Two electrons in a plane in a cavity of radius 30: a lower bound from the local energy, built term by term

Electrons 1 and 2 move in the xy plane around a fixed centre. Their distances from it are a and b, and from each other u, and ∇ acts on the coordinates of both. A hard wall confines them to a ≤ 30 and b ≤ 30. E is the ground-state energy. In atomic units
  H = −∇²/2 + V, with V = 1/u.
A large variational calculation gives E ≈ 0.0454747 (computed). The task is to prove a lower bound without a basis set.

Use Hylleraas's coordinates s = a + b, t = a − b and u. Let p = ab, and let c = (a² + b² − u²)/(2ab) be the cosine of the angle at the centre. So V = 1/u, and the configurations are |t| ≤ u ≤ s, with a ≤ 30 and b ≤ 30. The lowest state is unique and has no nodes, so it is a function of s, t and u that is even in t. With Δ = ∇²,
  |∇s|² = 2, |∇t|² = 2, |∇u|² = 2, ∇s·∇t = 0, ∇s·∇u = s(1 − c)/u, ∇t·∇u = t(1 + c)/u, Δs = s/p, Δt = −t/p, Δu = 2/u.

The local energy of φ = exp(−S) is
  W = Hφ/φ = V + ΔS/2 − |∇S|²/2.
For any state ψ of this form, integration by parts gives ⟨ψ|H − W|ψ⟩ = ∫|∇ψ − ψ∇φ/φ|²/2 ≥ 0, so E ≥ inf W (Barta's inequality). Here S must be finite inside the region. It may have cusps, but no kink across a surface, which would add a delta function to W. W is concave in the coefficients of S, so optimizing them is a convex problem with one constraint for each configuration, and only a few constraints are active. Adding a multiple of f to S changes W at the rate Δf/2 − ∇S·∇f. It can raise the best bound by at most its coefficient times the sum of these rates, weighted by the active constraints' Lagrange multipliers. Limits are for ε → 0⁺. Where W diverges, the constraint is that its leading coefficient is not negative, and the rates are those of that coefficient. The rates use the printed coefficients. Multipliers and optimized values are only computed. The multipliers add up to 1, apart from those where W diverges, and negligible ones are left out. “Proved” means that W ≥ the bound, with its denominators cleared, was verified rigorously for all configurations by Bernstein subdivision. Proved bounds are rounded down, and the gaps and their percentages come from the bounds and E as printed.

Start with S = αu + β(ln(900 − a²) + ln(900 − b²)), for which
  W = (α + 1)/u − α² − 2β/(900 − a²) − 2βa²/(900 − a²)² − 2β/(900 − b²) − 2βb²/(900 − b²)² − (−βa/(900 − a²) − βb/(900 − b²))² − (βb/(900 − b²) − βa/(900 − a²))² − αs(1 − c)(−βa/(900 − a²) − βb/(900 − b²))/u − αt(1 + c)(βb/(900 − b²) − βa/(900 − a²))/u.
With β = −1 and α = −0.05, E ≥ 0.0369 is proved, which leaves a gap of 0.0086 to the computed E.
At the optimum, the active constraints are:
  (1) s = 37.2, t = 0, u = 37.2 (in line on opposite sides of the centre): multiplier 1
  (2) s = 60 − ε, t = 0, u = ε (electrons 1 and 2 together, both at the wall): ε²W → −4β² − 4β, multiplier 0.0025
Constraint (1) lies on s = u, t = 0, where
  W = (α + 1)/u − 16β/(3600 − u²) − 16βu²/(3600 − u²)² − (α − 4βu/(3600 − u²))².

Each new term comes from a scan of simple ones, with constants sized from the variational wave function. Every candidate in turn is added, with all the coefficients roughly optimized, and one is picked by how much of the gap it closes, with a penalty for a long Δf. The other candidates shown are sampled afterwards, favouring those that gain, but leaving out any that beat it or nearly tie. Pairs of the candidates shown are tried too, though some may be skipped. A pair is kept only if it looks clearly better than those tried that include the term picked and have no tiny coefficient. The search also tries dropping a term that it added earlier, or changing any constant in it. These tries are reported only when they are adopted.

Round 1. About 100 candidates are tried for a term γf, including these:
  f = u(s² + t²), Δf = 2(s² + t² + 12u²)/u.
  f = ln(100 + u), Δf = 2/(u(100 + u)) − 2/(100 + u)².
  f = t²u/(100 + s)², Δf = 2t²(3 + 2c)/(u(100 + s)²) + 4u/(100 + s)² − 2t²u/(p(100 + s)²) + 4st²(c − 1)/(u(100 + s)³) − 2st²u/(p(100 + s)³) + 12t²u/(100 + s)⁴. It makes εW → −24γ/1331 at s = 10 + ε, t = 10, u = 10, so γ ≤ 0.
  f = (s² + t²)², Δf = 48(s² + t²).
  f = ln(30 + u), Δf = 2/(u(30 + u)) − 2/(30 + u)².
  f = u²/(10 + s), Δf = 8/(10 + s) − 4s(1 − c)/(10 + s)² − su²/(p(10 + s)²) + 4u²/(10 + s)³. It makes εW → −γ/4 at s = 10 + ε, t = 10, u = 10, so γ ≤ 0.
  f = s²u, Δf = 2s²(3 − 2c)/u + 4u + 2s²u/p. It makes εW → 200γ at s = 10 + ε, t = 10, u = 10, so γ ≥ 0.
With all the coefficients optimized again:
  f | rates at (1), (2) | weighted sum | best γ | bound
  u(s² + t²) | 340, 0 | 340 | 0.000015 | 0.0419
  ln(100 + u) | −0.00011, 0 | −0.00011 | −75 | 0.0409
  t²u/(100 + s)² | 0.0040, 0 | 0.004 | no gain (meaning under about 1% of what is left to gain)
  (s² + t²)² | 26000, 0 | 26000 | 0.00000013 | 0.0395
  ln(30 + u) | −0.00033, 0 | −0.00033 | −17 | 0.0406
  u²/(10 + s) | −0.022, 0 | −0.022 | −0.068 | 0.0379
  s²u | 270, 0 | 270 | 0.000014 | 0.0409
Keep u(s² + t²), so that S = αu + β(ln(900 − a²) + ln(900 − b²)) + γu(s² + t²).
With γ = 0.000015, β = −0.96 and α = −0.114, E ≥ 0.0418 is proved, which leaves a gap of 0.0037.
At the optimum, the active constraints are:
  (1) s = 32.7, t = 0, u = 32.7 (in line on opposite sides of the centre): multiplier 0.93
  (2) s = 55.2, t = 0, u = 55.2 (in line on opposite sides of the centre): multiplier 0.07

Round 2. About 100 candidates are tried for a term δf, including these:
  f = t²/(s + u), Δf = 4/(s + u) − 2t²/(p(s + u)) − 2t²(3 + 2c)/(u(s + u)²) − st²/(p(s + u)²) + 4st²(1 − c)/(u(s + u)³) + 8t²/(s + u)³. It makes εW → −5δ/4 at s = 10 + ε, t = 10, u = 10, so δ ≤ 0.
  f = ln(5000 + s² + t²), Δf = 8(10000 + s² + t²)/(5000 + s² + t²)².
  f = t²/(100 + s)², Δf = 4/(100 + s)² − 2t²/(p(100 + s)²) − 2st²/(p(100 + s)³) + 12t²/(100 + s)⁴. It makes εW → −12δ/6655 at s = 10 + ε, t = 10, u = 10, so δ ≤ 0.
  f = s²t², Δf = 4s² + 4t².
  f = u²/s, Δf = 4(1 + c)/s + 4u²/s³ − u²/(sp). It makes εW → −δ at s = 10 + ε, t = 10, u = 10, so δ ≤ 0.
With all the coefficients optimized again:
  f | rates at (1), (2) | weighted sum | best δ | bound
  t²/(s + u) | 0.031, 0.018 | 0.030 | no gain
  ln(5000 + s² + t²) | 0.0016, −0.010 | 0.00079 | 1.3 | 0.0427
  t²/(100 + s)² | 0.00011, 0.000083 | 0.00011 | no gain
  s²t² | 2100, 6100 | 2400 | 0.00000061 | 0.0433
  u²/s | 0.033, −0.81 | −0.026 | −0.011 | 0.0421
Keep s²t², so that S = αu + β(ln(900 − a²) + ln(900 − b²)) + γu(s² + t²) + δs²t².
With δ = 0.0000006, γ = 0.000016, β = −0.93 and α = −0.115, E ≥ 0.0432 is proved, which leaves a gap of 0.0023.
At the optimum, the active constraints are:
  (1) s = 31, t = 0, u = 31 (in line on opposite sides of the centre): multiplier 0.81
  (2) s = 40.9, t = 12.8, u = 40.9 (in line on opposite sides of the centre): multiplier 0.14
  (3) s = 54.4, t = 0, u = 54.4 (in line on opposite sides of the centre): multiplier 0.05

Round 3. About 100 candidates are tried for a term ηf, including these:
  f = ln(2000 + s² + t²), Δf = 8(4000 + s² + t²)/(2000 + s² + t²)².
  f = t⁴/(100 + s)³, Δf = 24t²/(100 + s)³ − 4t⁴/(p(100 + s)³) − 3st⁴/(p(100 + s)⁴) + 24t⁴/(100 + s)⁵. It makes εW → −47η/14641 at s = 10 + ε, t = 10, u = 10, so η ≤ 0.
  f = t²u/(100 + s)³, Δf = 2t²(3 + 2c)/(u(100 + s)³) + 4u/(100 + s)³ − 2t²u/(p(100 + s)³) + 6st²(c − 1)/(u(100 + s)⁴) − 3st²u/(p(100 + s)⁴) + 24t²u/(100 + s)⁵. It makes εW → −5η/29282 at s = 10 + ε, t = 10, u = 10, so η ≤ 0.
One more from the sample is left out, because its weighted sum of rates is unreliable.
With all the coefficients optimized again:
  f | rates at (1), (2), (3) | weighted sum | best η | bound
  ln(2000 + s² + t²) | 0.0033, −0.0063, −0.014 | 0.0011 | 0.76 | 0.04407
  t⁴/(100 + s)³ | 0, −0.00028, 0 | −0.000039 | −1.1 | 0.04330
  t²u/(100 + s)³ | 0.000028, −0.00010, 0.000030 | 0.000010 | no gain
Keep ln(2000 + s² + t²), so that S = αu + β(ln(900 − a²) + ln(900 − b²)) + γu(s² + t²) + δs²t² + η ln(2000 + s² + t²).
With η = 0.8, δ = 0.0000005, γ = 0.000016, β = −0.95 and α = −0.136, E ≥ 0.04403 is proved, which leaves a gap of 0.0014.
At the optimum, the active constraints are:
  (1) s = 35, t = 0, u = 31.4 (128° apart as seen from the centre): multiplier 0.78
  (2) s = 41, t = 12, u = 39 (142° apart as seen from the centre): multiplier 0.19
  (3) s = 55.4, t = 0, u = 55.4 (in line on opposite sides of the centre): multiplier 0.03
Constraint (1) lies on t = 0, where
  W = (α + 1)/u + γs²/u + 12γu + 2δs² + 8η/(2000 + s²) − 4ηs²/(2000 + s²)² − 16β/(3600 − s²) − 16βs²/(3600 − s²)² − (s² − u²)(α + γs²)²/s² − (αu/s + 3γsu + 2ηs/(2000 + s²) − 4βs/(3600 − s²))².

Round 4. About 100 candidates are tried for a term ζf, including these:
  f = ln(100 + a²) + ln(100 + b²), Δf = 4/(100 + a²) − 4a²/(100 + a²)² + 4/(100 + b²) − 4b²/(100 + b²)².
  f = u³, Δf = 18u.
  f = ln(500 + s² + t²), Δf = 8(1000 + s² + t²)/(500 + s² + t²)².
  f = t², Δf = 4 − 2t²/p. It makes εW → −20ζ at s = 10 + ε, t = 10, u = 10, so ζ ≤ 0.
  f = s²u. It makes εW → 200ζ at s = 10 + ε, t = 10, u = 10, so ζ ≥ 0.
  f = ln(10 + u), Δf = 2/(u(10 + u)) − 2/(10 + u)².
One more from the sample is left out, because its weighted sum of rates is unreliable.
With all the coefficients optimized again:
  f | rates at (1), (2), (3) | weighted sum | best ζ | bound
  ln(100 + a²) + ln(100 + b²) | 0.0017, −0.013, −0.054 | −0.0028 | −0.051 | 0.04416
  u³ | 395, −621, −7330 | −30 | no gain
  ln(500 + s² + t²) | 0.0027, −0.0094, −0.025 | −0.00043 | −0.14 | 0.04409
  t² | 2, −5.3, 2 | 0.61 | no gain
  s²u | 380, −690, −7200 | −51 | no gain
  ln(10 + u) | 0.0011, −0.0042, −0.013 | −0.00033 | −4.6 | 0.04478
Keep ln(10 + u), so that S = αu + β(ln(900 − a²) + ln(900 − b²)) + γu(s² + t²) + δs²t² + η ln(2000 + s² + t²) + ζ ln(10 + u).
With ζ = −4.6, η = 1.4, δ = 0.00000045, γ = 0.0000072, β = −1 and α = −0.0172, E ≥ 0.04476 is proved, which leaves a gap of 0.00071.
At the optimum, the active constraints are:
  (1) s = 33.5, t = 0, u = 28.6 (117° apart as seen from the centre): multiplier 0.62
  (2) s = 43.4, t = 8.1, u = 43.4 (in line on opposite sides of the centre): multiplier 0.38
  (3) s = 60 − ε, t = 0, u = ε (electrons 1 and 2 together, both at the wall): ε²W → −4β² − 4β, multiplier 0.00072

Round 5. Try other constants in the term ln(2000 + s² + t²), written as ln(k + s² + t²):
  k = 300: 0.04459
  k = 1000: 0.04471
  k = 5000: 0.04485
  k = 10000: 0.04489
Keep k = 10000, so that S = αu + β(ln(900 − a²) + ln(900 − b²)) + γu(s² + t²) + δs²t² + η ln(10000 + s² + t²) + ζ ln(10 + u).
With ζ = −4.6, η = 6, δ = 0.00000042, γ = 0.0000048, β = −0.999 and α = −0.016, E ≥ 0.04487 is proved, which leaves a gap of 0.00060.
At the optimum, the active constraints are:
  (1) s = 33.7, t = 0, u = 28.5 (115° apart as seen from the centre): multiplier 0.599992
  (2) s = 43.2, t = 8.1, u = 43.2 (in line on opposite sides of the centre): multiplier 0.4
  (3) s = 59.9, t = 0, u = 2 (4° apart as seen from the centre): multiplier 0.000008

Round 6. About 90 candidates are tried for a term κf, including these:
  f = ln(30 + s), Δf = s/(p(30 + s)) − 2/(30 + s)². It makes εW → κ/40 at s = 10 + ε, t = 10, u = 10, so κ ≥ 0.
  f = ln(2000 + s² + t²).
  f = t²u², Δf = 8t²(2 + c) + 4u² − 2t²u²/p. It makes εW → −2000κ at s = 10 + ε, t = 10, u = 10, so κ ≤ 0.
  f = ln(100 + s), Δf = s/(p(100 + s)) − 2/(100 + s)². It makes εW → κ/110 at s = 10 + ε, t = 10, u = 10, so κ ≥ 0.
With all the coefficients optimized again:
  f | rates at (1), (2), (3) | weighted sum | best κ | bound
  ln(30 + s) | 0.00099, −0.0024, −0.44 | −0.00037 | no gain
  ln(2000 + s² + t²) | 0.00251, −0.00395, −0.857 | −0.000081 | −0.58 | 0.04493
  t²u² | 1600, −3600, 8 | −480 | −0.00000042 | 0.04506
  ln(100 + s) | 0.00053, −0.0012, −0.25 | −0.00016 | no gain
Keep t²u², so that S = αu + β(ln(900 − a²) + ln(900 − b²)) + γu(s² + t²) + δs²t² + η ln(10000 + s² + t²) + ζ ln(10 + u) + κt²u².
With κ = −0.0000004, ζ = −4.5, η = 6.6, δ = 0.0000008, γ = 0.0000048, β = −0.998 and α = −0.022, E ≥ 0.04504 is proved, which leaves a gap of 0.00043.

So far, S = −0.022u − 0.998(ln(900 − a²) + ln(900 − b²)) + 0.0000048u(s² + t²) + 0.0000008s²t² + 6.6 ln(10000 + s² + t²) − 4.5 ln(10 + u) − 0.0000004t²u²
gives E ≥ 0.04504. The gap is 5.1% of the first one. Optimized, all the terms give 0.04506, and leaving out one that was added earlier would give:
  without u(s² + t²): 0.04448
  without s²t²: 0.04368
  without ln(10000 + s² + t²): 0.0434
  without ln(10 + u): 0.04398

The search went further. Those steps are left out, as each gained little or was not proved, but they did lead to a better bound. The best one proved is E ≥ 0.04508, which leaves a gap of 0.00039, and comes from
  S = −0.0286u − 0.998(ln(900 − a²) + ln(900 − b²)) + 0.0000047u(s² + t²) + 0.00000066s²t² + 7.3 ln(10000 + s² + t²) − 4.2 ln(10 + u) − 0.0000003t²u² − 0.05(ln(100 + a²) + ln(100 + b²)).